Testing a trial state with one node for a well between two plateaus

(a) A particle on the line has H = −d²/dx² + V with V = tanh³x + 8 tanh²x (ħ²/2m = 1). E₀ < E₁ < … are its levels. Put t = tanh x ∈ (−1, 1), so that t′ = 1 − t² and V = t³ + 8t², which tends to 7 on the left and 9 on the right. The state ψ = (t − 1/4)φ with φ = sech²x has as many nodes as the eigenfunction of E₁, and mean energy C. Prove or refute the claim E₁ ≤ C.
(b) A particle on the line has H = −d²/dx² + V with V = tanh³x + 36 tanh²x (ħ²/2m = 1). Put t = tanh x ∈ (−1, 1), so that t′ = 1 − t² and V = t³ + 36t², which tends to 35 on the left and 37 on the right. The state ψ = (t − 1/5)φ with φ = sech⁶x has as many nodes as the eigenfunction of E₁, and mean energy C. The rest is as in (a).

Bounds are rounded outwards (lower ones down, upper ones up), and C is rounded towards E₁. Gaps and percentages come from the rounded numbers as printed.

(a) The variational principle covers the trial state only if it is orthogonal to the exact lowest state. Here ψ′/φ = −3t² + t/2 + 1. Averaging over the normalized φ², (n + 4)⟨tⁿ⁺¹⟩ = n⟨tⁿ⁻¹⟩, so ⟨t⟩ = 0, ⟨t²⟩ = 1/5, ⟨t³⟩ = 0, ⟨t⁴⟩ = 3/35 and ⟨t⁵⟩ = 0. Then
  norm = ⟨t² − t/2 + 1/16⟩ = 1/5 + 1/16 = 21/80
  kinetic = ⟨9t⁴ − 3t³ − 23t²/4 + t + 1⟩ = 27/35 − 23/20 + 1 = 87/140
  potential = ⟨t⁵ + 15t⁴/2 − 63t³/16 + t²/2⟩ = 9/14 + 1/10 = 26/35
so C = (87/140 + 26/35)/(21/80) = 764/147 < 5.198.

The Rosen–Morse potential V₀ = 204t²/25 + 21t/25 has levels eₙ = 204/25 − (12/5 − n)² − (441/2500)/(12/5 − n)² while 12/5 − n > √42/10, and a continuum from 183/25. Since
  V − V₀ + 9/25 = t³ − 4t²/25 − 21t/25 + 9/25 = (t − 3/5)²(t + 1) + t²/25 ≥ 0
min–max gives E₁ ≥ 611/100 − 9/25 = 23/4. That exceeds C, so the claim is false.

A second Ritz value is always an upper bound. Take φ = e^(−x/3) (sech x)^(4/3) and the orthogonal χ = (t + 1/4)φ. Matrix elements are taken as (g, Hh) = ∫(g′h′ + Vgh). Averaging over the normalized φ², (n + 8/3)⟨tⁿ⁺¹⟩ = n⟨tⁿ⁻¹⟩ − (2/3)⟨tⁿ⟩, so ⟨t⟩ = −1/4, ⟨t²⟩ = 7/22, ⟨t³⟩ = −47/308, ⟨t⁴⟩ = 244/1309 and ⟨t⁵⟩ = −577/5236. Then
  (φ, Hφ) = ⟨t³ + 88t²/9 + 8t/9 + 1/9⟩ = −47/308 + 28/9 − 2/9 + 1/9 = 877/308
  (φ, Hχ) = ⟨t⁴ + 409t³/36 + 11t²/3 − t − 11/36⟩ = 244/1309 − 19223/11088 + 7/6 + 1/4 − 11/36 = −1305/2992
  (χ, Hχ) = ⟨t⁵ + 251t⁴/18 + 1033t³/144 − 10t²/3 − 11t/9 + 121/144⟩ = −577/5236 + 30622/11781 − 48551/44352 − 35/33 + 11/36 + 121/144 = 123957/83776
  ‖χ‖² = ⟨t² + t/2 + 1/16⟩ = 7/22 − 1/8 + 1/16 = 45/176
The Ritz values solve (E − 877/308)(E − 13773/2380) = 37845/50864, so E₀ ≤ 28256/6545 − √((5497/3740)² + 37845/50864) < 2.613 and E₁ ≤ 28256/6545 + √((5497/3740)² + 37845/50864) < 6.022.

So 5.750 ≤ E₁ ≤ 6.022, a gap of 7.5% of the spacing E₁ − E₀ (3.65). Numerically (uncertified) E₁ ≈ 6.0143. On the same scale the lower bound misses it by 7.2%, and the upper by 0.21%.

(b) Here ψ′/φ = −7t² + 6t/5 + 1. Averaging over the normalized φ², (n + 12)⟨tⁿ⁺¹⟩ = n⟨tⁿ⁻¹⟩, so ⟨t⟩ = 0, ⟨t²⟩ = 1/13, ⟨t³⟩ = 0, ⟨t⁴⟩ = 1/65 and ⟨t⁵⟩ = 0. Then
  norm = ⟨t² − 2t/5 + 1/25⟩ = 1/13 + 1/25 = 38/325
  kinetic = ⟨49t⁴ − 84t³/5 − 314t²/25 + 12t/5 + 1⟩ = 49/65 − 314/325 + 1 = 256/325
  potential = ⟨t⁵ + 178t⁴/5 − 359t³/25 + 36t²/25⟩ = 178/325 + 36/325 = 214/325
so C = (256/325 + 214/325)/(38/325) = 235/19 < 12.3685.

Let ξ = P exp(−∫W dx) have one node. States that vanish at ξ's node form a subspace of codimension one, on which Barta's argument works on each side, so E₁ ≥ inf U with U = Hξ/ξ = V + W′ − W² + (2WP′ − P″)/P. W is chosen to cancel the pole, and primes mean d/dx. Take P = t + 1/80 and W = 9t/2 + 11/160. Then
  2WP′ − P″ = −11t³ − 11t²/80 + 11t + 11/80 = (11 − 11t²)(t + 1/80)
  V + W′ − W² = t³ + 45t²/4 − 99t/160 + 115079/25600
  U = t³ + t²/4 − 99t/160 + 396679/25600
  U − 767/50 = t³ + t²/4 − 99t/160 + 159/1024 = (t − 3/8)²(t + 1) + (15/1024 − 3t/320) ≥ 0
so E₁ ≥ 767/50 = 15.34. That exceeds C, so the claim is false.

Take φ = (sech x)^(9/2) and the orthogonal χ = tφ. Averaging over the normalized φ², (n + 9)⟨tⁿ⁺¹⟩ = n⟨tⁿ⁻¹⟩, so ⟨t⟩ = 0, ⟨t²⟩ = 1/10, ⟨t³⟩ = 0, ⟨t⁴⟩ = 1/40 and ⟨t⁵⟩ = 0. Then
  (φ, Hφ) = ⟨t³ + 225t²/4⟩ = 45/8
  (φ, Hχ) = ⟨t⁴ + 243t³/4 − 9t/2⟩ = 1/40
  (χ, Hχ) = ⟨t⁵ + 265t⁴/4 − 11t² + 1⟩ = 53/32 − 11/10 + 1 = 249/160
  ‖χ‖² = ⟨t²⟩ = 1/10
The Ritz values solve (E − 45/8)(E − 249/16) = 1/160, so E₀ ≤ 339/32 − √((159/32)² + 1/160) < 5.6244 and E₁ ≤ 339/32 + √((159/32)² + 1/160) < 15.5632.

So 15.3400 ≤ E₁ ≤ 15.5632, a gap of 2.2% of the spacing E₁ − E₀ (10.0). Numerically (uncertified) E₁ ≈ 15.55871. On the same scale the lower bound misses it by 2.2%, and the upper by 0.045%.